Ising chain of five spins with a mode that reaches three spins

With Pauli matrices X, Y, Z, and no cut-off on the quanta, whose energy is the unit,
H = h + a†a + gV(a + a†), g = 0.6,
h = 0.5(X₁ + X₂ + X₃ + X₄ + X₅) + 0.25(Z₁Z₂ + Z₂Z₃ + Z₃Z₄ + Z₄Z₅),
V = Z₁ + Z₃ + Z₄.
Enclose the lowest energy E.

Bounds are rounded outwards (lower ones down, upper ones up). Gaps come from the printed numbers.

h has the lowest level −2.626. With |A|² = A†A, dropping |a + gV|² leaves h − 0.36V² ≥ −4.589, where
V² = 3 + 2(Z₁Z₃ + Z₁Z₄ + Z₃Z₄).
The bound ignores the commutators
C = [h, V] = −i(Y₁ + Y₃ + Y₄),
D = [V, C] = −2(X₁ + X₃ + X₄),
C†C = 3 + 2(Y₁Y₃ + Y₁Y₄ + Y₃Y₄).

Eigenstates have ⟨[H, Va]⟩ = ⟨(C − V)a − gV²⟩ = 0. Adding cg times this and its adjoint turns the square into |a + g(1 − c)V − gcC|², and leaves h − g²[(1 + c²)V² − c(1 − c)D + c²C†C]. Its lowest level, a lower bound on E for any c, is at least −4.564 at c = 0.03, −4.552 at 0.05, −4.540 at 0.1, −4.555 at 0.15 and −4.596 at 0.2 (near the best of eleven values tried, 10 ms in all). For c = 0.1 the operator is
h − 0.3636V² + 0.0324D − 0.0036C†C = −1.1016 + 0.4352(X₁ + X₃ + X₄) + 0.5(X₂ + X₅) + 0.25(Z₁Z₂ + Z₂Z₃ + Z₄Z₅) − 0.0072(Y₁Y₃ + Y₁Y₄ + Y₃Y₄) − 0.7272(Z₁Z₃ + Z₁Z₄) − 0.4772Z₃Z₄.

The adiabatic bound works with the coordinate q = (a + a†)/2 instead. The zero-point energy of an oscillator of frequency κ gives a†a ≥ (1 − κ²)q² − (1 − κ)/2, and what is left can be minimized at each q. The lowest level of h + 1.2qV is concave in q, so it lies above its chords, and its slope is at most 3.6 in size. At q = 0, ±0.4, …, ±2.4 it is at least −2.626, −3.152, −4.282, −5.597, −6.972, −8.373, −9.787. With κ = 0.1 the worst piece is −1.368 − 3.5025q + 0.99q² − 0.45, at q ≈ 1.769, so E ≥ −4.916. A finer and wider grid gives −4.914 at κ = 0.1, and a coherent state at q = 1.7 gives E ≤ −4.430.

Ritz gives −3.120 with 1 quantum, −3.555 with 2, −4.125 with 4, −4.430 with 8 and −4.4478147 with 16. From below, E ≥ x if every 32×32 pivot Fₙ = h + n − x − (n + 1)g²VFₙ₊₁⁻¹V is positive, where a completed square shows Fₙ ≥ n/2 for large n. With that and Ritz at 28 quanta, E is in [−4.4478153, −4.4478152] (90 ms). Relative to the shift from h's level (≈ 1.82) the gaps are 7.8% (square), 5.1% (commutator) and 26% (adiabatic).

uncertified means | h | V² | D | C†C
lowest level at c = 0 | −1.74 | 7.91 | 2.82 | 1.59
at c = 0.1 | −1.63 | 8.20 | 2.38 | 1.74
Ritz state, with ⟨a†a⟩ ≈ 3.0 | −1.41 | 8.57 | 1.54 | 3.00

As g varies, with the lower bounds on the left:
g | square | commutator (c) | adiabatic (κ) | E | coherent state
0.15 | −2.688 | −2.672 (0.25) | −2.688 (0.88) | [−2.657, −2.656] | −2.625
0.3 | −2.911 | −2.852 (0.25) | −2.923 (0.5) | [−2.780, −2.779] | −2.625
0.45 | −3.466 | −3.386 (0.15) | −3.620 (0.15) | [−3.241, −3.240] | −3.160
0.6 | −4.589 | −4.540 (0.1) | −4.914 (0.1) | [−4.448, −4.447] | −4.430
0.9 | −8.436 | −8.420 (0.03) | −8.877 (0.05) | [−8.387, −8.386] | −8.383
1.2 | −14.046 | −14.037 (0.02) | −14.520 (0) | [−14.021, −14.020] | −14.010